Quantum Max Cut on a graph with 7 vertices and 14 edges

On 7 qubits, hᵢⱼ = (1 − SWAPᵢⱼ)/2 projects on a singlet. Bound the top eigenvalue λ of Σ hᵢⱼ over the 14 edges 1–2, 1–7, 2–3, 2–5, 2–6, 3–4, 3–5, 3–6, 3–7, 4–5, 4–6, 5–6, 5–7, 6–7.

Bounds are rounded outwards (lower ones down, upper ones up). Percentages come from the printed bounds, and the share of λ that the matching achieves is rounded down.

Any state's score bounds λ from below. A maximum cut, {1,3,5,6} | {2,4,7}, misses 3–5, 3–6, 5–6, and scores 11/2 as a product state. Singlets on the matching 2–6, 3–4, 5–7 leave 1/4 on the other edges, and score 3 + 11/4 = 5.75.

From above, a star of d edges has Σh ≤ (d+1)/2, so the positive parts of 2⟨h⟩ − 1 form a fractional matching. Its dual, yᵢ + yⱼ ≥ 1 with y = 1/2 on every vertex, gives λ ≤ (14 + 3.5)/2 = 8.75.

Squares of Hermitian operators are nonnegative, and expand by h² = h and {hᵢⱼ, hᵢₖ} = (hᵢⱼ + hᵢₖ − hⱼₖ)/2. Images are under the 12 symmetries generated by (5 6), (3 5) and (2 7).
  (3 − 2(h₁₂ + h₁₇))² = 9 − 6(h₁₂ + h₁₇) − 2h₂₇, weight 24
  (10 − 5h₁₂ − 4(h₂₃ + h₂₅ + h₂₆))² = 100 − 45h₁₂ − 38(h₂₃ + h₂₅ + h₂₆) − 10(h₁₃ + h₁₅ + h₁₆) − 8(h₃₅ + h₃₆ + h₅₆), weight 12, 2 images
  (10 − 4(h₂₃ + h₃₇) − 5(h₃₄ + h₃₅ + h₃₆))² = 100 − 26(h₂₃ + h₃₇) − 30(h₃₄ + h₃₅ + h₃₆) − 10(h₂₄ + h₂₅ + h₂₆ + h₄₇ + h₅₇ + h₆₇) − 8h₂₇ − 12.5(h₄₅ + h₄₆ + h₅₆), weight 5, 3 images
  (7 − 4(h₃₄ + h₄₅ + h₄₆))² = 49 − 24(h₃₄ + h₄₅ + h₄₆) − 8(h₃₅ + h₃₆ + h₅₆), weight 17
The weighted sum is ≥ 0, with constant 24×9 + 2×12×100 + 3×5×100 + 17×49 = 4949. Dropping non-edges, each coefficient of −h should reach 686:
  1–2, 1–7: 24×6 + 12×45 = 684, short by 2 each
  2–3, 2–5, 2–6, 3–7, 5–7, 6–7: 12×38 + 5×26 + 2×5×10 = 686
  3–4, 4–5, 4–6: 5×30 + 2×5×12.5 + 17×24 = 683, short by 3 each
  3–5, 3–6, 5–6: 2×12×8 + 2×5×30 + 5×12.5 + 17×8 = 690.5
Since h ≤ 1, λ ≤ (4949 + 13)/686 < 7.2333.

Diagonalization certifies 6.95251 ≤ λ ≤ 6.95252. Measured from the lower end, the stars are 26% off and these squares 4.0%. At level k of a hierarchy, a semidefinite program finds the best sum of squares of degree-k polynomials in Paulis or swaps:
  Pauli level 1 (8 moments): λ ≤ 9.5001, 37% off
  swap level 1 (28 moments): λ ≤ 6.9965, 0.63% off
  Pauli level 2 (28 moments): λ ≤ 6.9695, 0.24% off
  swap level 2 (44 moments, 0.2 s): λ ≤ 6.95252, <0.001% off

Uncertified ⟨h⟩ at swap level 1 (in brackets, the top eigenstate), for one edge of each symmetry class: 0.69 (0.64) on 1–2, 0.57 (0.62) on 2–3, 0.63 (0.66) on 3–4, 0.11 (0.00) on 3–5. The relaxation puts 7.648 on the 21 pairs within {1…7}, where a total spin ≥ 1/2 allows (7 − 1)(7 + 3)/8 = 7.5. That constraint alone gives 6.95263, closing over 99% of the gap.

Total spin 7/2 scores 0. For each lower total spin S, the top eigenvalue, and its bound from swap level 1 with ⟨hS²⟩ = S(S+1)⟨h⟩ imposed:
  S = 5/2, irrep [6,1], dimension 7 − 1 = 6: x/2 ≈ 3.301, where x³ − 12x² + 42x − 42 = 0; bound 3.301
  S = 3/2, irrep [5,2], dimension 21 − 7 = 14: x/2 ≈ 5.610, where x⁴ − 32x³ + 372x² − 1852x + 3300 = 0; bound 5.613
  S = 1/2, irrep [4,3], dimension 35 − 21 = 14: x/2 ≈ 6.953, where x³ − 32x² + 330x − 1090 = 0; bound 6.953
Only S = 1/2 has a bound reaching λ.

By the printed squares alone, the matching achieves 5.75/7.2333 ≥ 79.4% of λ.